The order of the low levels of Li₂He⁶⁺ (line, R = 1 bohr)

Two electrons move in the continuum around fixed nuclei: Li(1), Li(2) and He lie on a line in that order, with spacing R, where R = 1. In atomic units Ĥ = h₁ + h₂ + 1/r₁₂, with h = −∇²/2 − 3/r_Li(1) − 3/r_Li(2) − 2/r_He. Energies omit the nuclear repulsion, 6/1 + 9/1 + 6/2 = 18. The point group is C∞v, of whose rotations about the z axis only multiples of 45° are used to sort the states. Levels are numbered 1¹Σ⁺, 2¹Σ⁺, … in each sector. How much of their order can be proved?

Bounds are rounded outwards (lower ones down, upper ones up). Gaps come from the printed numbers.

The states of h below −1.45 are counted by the eigenvalues above 1 of its Birman–Schwinger kernel. Expanding that in 1950 Sturmians, with a bound on the rest, shows that eigenvalue number 32 is at most 0.969, so there are only 31: 11×σ + 6×π + 3×δ + φ. Gaussian orbitals |i⟩ approximate those, and 3×π + 4×σ + δ more allow for correlation. Bounds on their residuals prove h ≥ Σ eᵢ|i⟩⟨i| − 1.45(1 − P), where P projects on all 43. These are the main ones used below, with their radius about the centre of charge, their mean inverse distance from each kind of centre (which shows where they sit) and their e:

orbital | √⟨r²⟩ | ⟨1/r_Li(1)⟩ | ⟨1/r_Li(2)⟩ | ⟨1/r_He⟩ | e
1σ | 0.643 | 1.52 | 2.62 | 0.89 | −9.784
2σ | 0.946 | 2.50 | 1.53 | 0.83 | −7.874
3σ | 1.23 | 0.77 | 1.29 | 2.12 | −5.700
1π | 1.14 | 0.90 | 1.11 | 0.72 | −4.784
4σ | 1.5 | 0.83 | 0.87 | 0.63 | −3.785

Without repulsion a configuration has its bare energy, the sum of its e. A state with an electron outside P is only known to lie above −9.784 − 1.45 = −11.234, a ceiling on every bound from these orbitals. Bazley's projection restores part of the repulsion: by Cauchy–Schwarz, 1/r₁₂ is at least the operator that is (Q r₁₂ Q)⁻¹ on a set Q of configurations and 0 elsewhere, so that replacement lowers every level. Here Q holds all 1849 products, and the true Ĥ in the same space gives upper bounds (31 s). Each gap is relative to the level's distance below the one-electron ion at −9.775.

level | leading configuration (uncertified) | its bare energy | lower | upper | gap
1¹Σ⁺ | (1σ)² 96% | −9.784 − 9.784 = −19.568 | −18.120 | −18.019 | 1.2%
1³Σ⁺ | 1σ 2σ over 99% | −9.784 − 7.874 = −17.658 | −16.757 | −16.728 | 0.42%
2¹Σ⁺ | 1σ 2σ 94% | −9.784 − 7.874 = −17.658 | −16.164 | −16.041 | 2.0%
2³Σ⁺ | 1σ 3σ 99% | −9.784 − 5.700 = −15.484 | −14.670 | −14.635 | 0.72%
3¹Σ⁺ | 1σ 3σ 52% | −9.784 − 5.700 = −15.484 | −14.631 | −14.543 | 1.8%
4¹Σ⁺ | (2σ)² 52% | −7.874 − 7.874 = −15.748 | −14.286 | −14.148 | 3.2%
1³Π | 1σ 1π 98% | −9.784 − 4.784 = −14.568 | −13.696 | −13.672 | 0.62%
1¹Π | 1σ 1π 97% | −9.784 − 4.784 = −14.568 | −13.561 | −13.512 | 1.3%
3³Σ⁺ | 2σ 3σ 80% | −7.874 − 5.700 = −13.574 | −12.893 | −12.861 | 1.0%
4³Σ⁺ | 1σ 4σ 79% | −9.784 − 3.785 = −13.569 | −12.870 | −12.846 | 0.78%
5¹Σ⁺ | 1σ 4σ 92% | −9.784 − 3.785 = −13.569 | −12.825 | −12.785 | 1.3%

The same calculation puts every other level at −12.643 or above, so exactly 5·1 + 1·2 + 4·3 + 1·6 = 25 states lie lower, counting each level's spin and spatial degeneracy. The proved order is 1¹Σ⁺ < 1³Σ⁺ < 2¹Σ⁺ < 2³Σ⁺ < 3¹Σ⁺ < 4¹Σ⁺ < 1³Π < 1¹Π < {3³Σ⁺, 4³Σ⁺} < 5¹Σ⁺, with overlapping enclosures in braces. Repulsion puts 3¹Σ⁺ below 4¹Σ⁺, although 1σ 3σ starts 0.264 above (2σ)².

Separate Temple–Lehmann bounds with correlated Gaussians narrow 1¹Σ⁺ to [−18.026528, −18.026410], 1³Σ⁺ to [−16.730103, −16.729999] and 1³Π to [−13.67566, −13.67448].

Where one configuration makes up at least half of both a triplet and a singlet of the same symmetry, the best of these enclosures test Hund's rule. The means are those of the pure configuration in each spin:

configuration | levels | ⟨r₁₂⟩ | ⟨1/r₁₂⟩ | singlet − triplet | lower level
1σ 2σ | 1³Σ⁺, 2¹Σ⁺ | 1.22, 0.795 | 0.933, 1.73 | [0.565999, 0.689103] | triplet
1σ 3σ | 2³Σ⁺, 3¹Σ⁺ | 1.36, 1.30 | 0.853, 1.13 | [0.004, 0.127] | triplet
1σ 1π | 1³Π, 1¹Π | 1.27, 1.14 | 0.919, 1.13 | [0.11348, 0.16366] | triplet
1σ 4σ | 4³Σ⁺, 5¹Σ⁺ | 1.57, 1.55 | 0.738, 0.832 | [0.021, 0.085] | triplet